The ground-state spin of Cu₁₃ as a ring of 13 with third-neighbour bonds

All 13 sites are Cu²⁺ (s = 1/2). H = Σ J Sᵢ·Sⱼ over 26 bonds (model values, cm⁻¹):
J = 100 on 1–4, 1–11, 2–5, 2–12, 3–6, 3–13, 4–7, 5–8, 6–9, 7–10, 8–11, 9–12, 10–13
J = −20 on 1–2, 1–13, 2–3, 3–4, 4–5, 5–6, 6–7, 7–8, 8–9, 9–10, 10–11, 11–12, 12–13
Without diagonalizing, which total spin from 1/2 to 13/2 has the least energy E(S)? M is the total Sᶻ.

Bounds are rounded outwards (lower ones down, upper ones up) unless marked “about”. Differences and the percentage come from the printed bounds.

Lieb–Mattis fails on the loop 1–2–3–4–1, with its 1 antiferromagnetic bond. A best collinear state turns 2, 3, 4, 8, 9, 10 down and frustrates 1–2, 1–11, 4–5, 7–8, 10–11, for an energy −390 + 2×45 = −300 and |M| = 1/2. A matrix-product state certifies E(1/2) ≤ −584.64. Any sector with a lower bound above that is out.

Split H − 200M into solvable pieces and their symmetry images, whose minima add up to a lower bound. S(A) sums the spins on the sites A, and a ⊗ b → c gives the sizes of two spins and of their sum. M′ is a piece's own M:
  −20 S₁·S₂ is least at 1/2 ⊗ 1/2 → 1: 20×(−0.25) = −5 [13 images]
  100 S₁·S₄ − 100M′ is least at 1/2 ⊗ 1/2 → 0: 100×(−0.75) − 100×0 = −75 [13 images]
The pieces' fields total 2×100 = 200 on every site. The sum is −13×5 − 13×75 = −1040, so at M = S, E(S) ≥ −1040 + 200S. That reaches −584.64 at S ≈ 2.28, and excludes S ≥ 5/2.

A moment bound minimizes ⟨H⟩ requiring only ⟨O†O⟩ ≥ 0 for spin polynomials O of a given degree (at degree 3, scalars and vectors on connected sites), and that S² acts as S(S+1) in the moments used. Optimality adds two facts about a sector's lowest state: ⟨[H, Sᵢ·Sⱼ×Sₖ]⟩ = 0, and ⟨[O, [H, O]]⟩ ≥ 0 for O = Σ c Sᵢ·Sⱼ. Certified bounds on E(S) (costs are for S = 1/2), with a dash where one wasn't run:
S | multiplets | degree 1 (6 moments, <0.1 s) ≥ | degree 2 (111, 0.1 s) ≥ | + optimality (111, 0.3 s) ≥ | + degree 3 (771, 2 s) ≥ | trial ≤
1/2 | 429 | −1046.57 | −597.98 | −596.64 | −587.25 | −584.64
3/2 | 572 | −1003.08 | −552.85 | −548.49 | −534.24 | −517.98
5/2 | 429 | −930.60 | −455.09 | – | – | –
The spins not listed are already excluded.

Degree 1 removes none; degree 2 removes S = 3/2. E(1/2) is enclosed to 2.61 cm⁻¹ (0.45% of 584.64). So the ground state has S = 1/2, as the collinear state suggests. The lowest level of another spin lies between −534.24 + 584.64 = 50.4 and −517.98 + 587.25 = 69.27 cm⁻¹ higher. In H − hM, no higher spin crosses before h = 50.4 cm⁻¹, about 54 T at g = 2 (0.9337 cm⁻¹ per tesla).

Uncertified, symmetrized ⟨Sᵢ·Sⱼ⟩ at S = 1/2 in the last relaxation (trial state in brackets), for one bond of each symmetry class: 0.10 (0.09) on 1–2, −0.43 (−0.43) on 1–4.